Bounds from closed walks for the Hubbard model on the square lattice of columnar dimers at n = 1

Spin-½ electrons move on an infinite two-dimensional lattice with sites A and B in each cell. Each cell's bonds, with the far end's cell offset in brackets, are of three types:
  α (dimers): A–B, with t = 1
  β (between dimers): B–A(1,0), with t = 0.7
  γ (between dimers): A–A(0,1), B–B(0,1), with t = 0.7
Each site has four bonds.

  H = −Σ_bonds t T_ij + Σ_sites U d_i,

with T_ij = Σ_σ (c†_iσ c_jσ + h.c.), n_i = n_i↑ + n_i↓ and d_i = n_i↑ n_i↓. Here U = 8. There is n = 1 electron per site, and e is the ground-state energy per site. What do closed walks prove about e and ⟨d⟩?

Bounds are rounded outwards (lower ones down, upper ones up). Gaps come from the printed bounds, as does the percentage after “at least”, which is rounded down.

The Langer–Mattis bound. The lattice is bipartite, so averaging over particle–hole conjugation makes every ⟨n_iσ⟩ = ½. Then b_iσ = (2n_i,−σ − 1)c_iσ has {b, b†} = 1 and ⟨{c, b†}⟩ = 0, so c and b obey Pauli's principle as two orbitals would. Since d = (c†b + b†c)/4 + n_σ/2, H is quadratic in them apart from U/4 per site, and a level ε of the hopping matrix gives the block [[ε, 1], [1, 0]] for each spin. Filling the negative levels gives
  e ≥ 2 − avg √(ε² + 4),
where avg is the mean over that matrix's spectrum. The Fermi sea in a staggered magnetic field ±Δ has ⟨d_i⟩ = ¼ − m_i², m_i being its staggered shift of ⟨n_i↑⟩. With |U|m² ≥ 2Δm − Δ²/|U|,
  e ≤ 2 + Δ²/8 − avg √(ε² + Δ²).

At wave vector k the levels solve ε² + (2.8 cos k₂)ε − 0.51 − 1.4 cos k₁ + 0.98 cos 2k₂ = 0. Let w count the walks of j steps to each site, weighted by the product of their t. Then Σw², averaged over the start, is M_2j = avg ε^2j.
  From A (and likewise B), by j:
    1: 1 on B; 0.7 on B(−1,0), A(0,−1), A(0,1). Σw² = 2.47.
    2: 2.47 on A; 1.4 on B(0,−1), B(0,1); 0.98 on B(−1,−1), B(−1,1); 0.7 on A(−1,0), A(1,0); 0.49 on A(0,−2), A(0,2). Σw² = 13.4019.
    3: 4.92 on B; 4.158 on A(0,−1), A(0,1); 3.801 on B(−1,0); 1.47 on A(−1,−1), A(−1,1), B(0,−2), B(0,2), A(1,−1), A(1,1); 1.029 on B(−1,−2), B(−1,2); 0.7 on B(1,0); 0.49 on B(−2,0); 0.343 on A(0,−3), A(0,3). Σw² = 89.280409.
    4: 13.4019 on A; 9.66 on B(0,−1), B(0,1); 7.7616 on B(−1,−1), B(−1,1); 6.202 on A(−1,0), A(1,0); 5.341 on A(0,−2), A(0,2); 2.058 on 4 sites; 1.96 on B(1,−1), B(1,1); 1.372 on 4 sites; 0.9604 on B(−1,−3), B(−1,3); 0.49 on A(−2,0), A(2,0); 0.2401 on A(0,−4), A(0,4). Σw² ≈ 655.30.
Carried on to j = 6, this gives M_2 = 2.47, M_4 = 13.4019, M_6 = 89.280409, M_8 ≈ 655.30, M_10 ≈ 5092.0 and M_12 ≈ 41072. Numbers marked ≈ are rounded from exact fractions, which the later steps use.

In x = ε², the square root has negative even derivatives and positive odd ones. So Gauss's quadrature overestimates its mean, and Radau's, with an extra node at x = 0, underestimates it.
  One Gauss node, at M_2: e ≥ 2 − √(2.47 + 4) ≥ −0.5437.
  One Radau node, at M_4/M_2 ≈ 5.4259 with weight M_2²/M_4 ≈ 0.45523, and Δ = 3.7: 2 + 1.71125 − (0.54477) × 3.7 − (0.45523)√(5.4259 + 13.69) gives e ≤ −0.2947.
More nodes are zeros of the orthogonal polynomials P_(j+1) = εP_j − a_j P_(j−1), with a_j = 2.47, 7301/2470, ≈2.2687, ≈2.6222, ≈2.3478, ≈2.3841. An equation with ≈ has rounded coefficients, and the nodes solve the exact one. Each sum is of weight × square root, and its bound is certified from unrounded values.
  Gauss, to M_6: x² − 7.6945x + 5.6036 ≈ 0 at 0.81447 and 6.88006; 0.72706 × 2.19419 + 0.27294 × 3.29849 ≈ 2.49560, so e ≥ −0.4956.
  Radau, to M_8, Δ = 3.7: x² − 10.317x + 19.831 ≈ 0 at 2.55499 and 7.76169; 0.39084 × 3.70000 + 0.43369 × 4.03051 + 0.17547 × 4.63160 ≈ 4.00681, so e ≤ −0.2955.
  Gauss, to M_10: x³ − 12.665x² + 37.897x − 13.156 ≈ 0 at 0.39858, 3.98687 and 8.27907; 0.56980 × 2.09728 + 0.30724 × 2.82611 + 0.12296 × 3.50415 ≈ 2.49419, so e ≥ −0.4942.
  Radau, to M_12, Δ = 3.7: x³ − 15.049x² + 62.493x − 60.436 ≈ 0 at 1.38852, 5.06250 and 8.59763; 0.30576 × 3.70000 + 0.37297 × 3.88311 + 0.22914 × 4.33042 + 0.09213 × 4.72098 ≈ 4.00681, so e ≤ −0.2955.
Walks of 16, 24 or 32 steps give −0.4942 ≤ e ≤ −0.2955, in <0.1 s. By Radau's rule the lower formula is at most −0.4941.

Anderson's bound instead spreads one cell of H − μN over equivalent terms of an operator h on the sites A00 B00 A01 B01 B02 A11, numbered from 1, and takes its lowest level over all particle numbers. Sites are named by position, so B10 is site B of cell (1,0). The best weights, at μ = 3.92, round to
  h = −0.13 T_12 − 0.87 T_34 − 0.7 T_46 − 0.15 T_13 − 0.71 T_24 − 0.54 T_45 + 0.42 d_1 + 1.06 d_2 + 1.68 d_3 + 12.17 d_4 + 0.06 d_5 + 0.61 d_6 − 0.18 n_1 − 0.5 n_2 − 0.82 n_3 − 6.06 n_4 − 0.28 n_6.
With 0, 1, 2, … electrons the lowest levels are about 0.00, −6.41, −7.78, −8.27, −8.60, −8.796, −8.822, −8.74, −8.49, −8.10, −7.55, −6.14, 0.32. The proved minimum gives e ≥ [−8.8218 + 3.92 × 2]/2 = −0.4909.
Below, U varies, and the best bounds' gap is relative to |upper bound|.
U | Langer–Mattis | cluster | upper bound | gap
2 | −0.9396 | −1.1370 | −0.8144 | 15%
4 | −0.7327 | −0.8407 | −0.5307 | 38%
8 | −0.4942 | −0.4909 | −0.2955 | 66%
16 | −0.2869 | −0.2355 | −0.1524 | 55%
32 | −0.1513 | −0.1098 | −0.0769 | 43%
The cluster is better at U = 8, 16 and 32. At large U the two formulas tend to −4.94/|U| and −2.47/|U|.

At U = 8, a matrix-product state of bond dimension 120 on independent strips improves the upper bound to −0.3210, so at least 12% of the gap between the two 32-step bounds lies on the upper side. Thus −0.4909 ≤ e ≤ −0.3210. The lower bound comes from the cluster, as worked above. Since e is concave in U with slope ⟨d⟩, the chord to U = 16 gives ⟨d⟩ ≥ (−0.2355 + 0.3210)/8 ≥ 0.010, and that to U = 4 gives ⟨d⟩ ≤ (−0.3210 + 0.7327)/4 ≤ 0.103. Uncertified, the lower formula's slope is 0.042, and the best trial state has 0.034.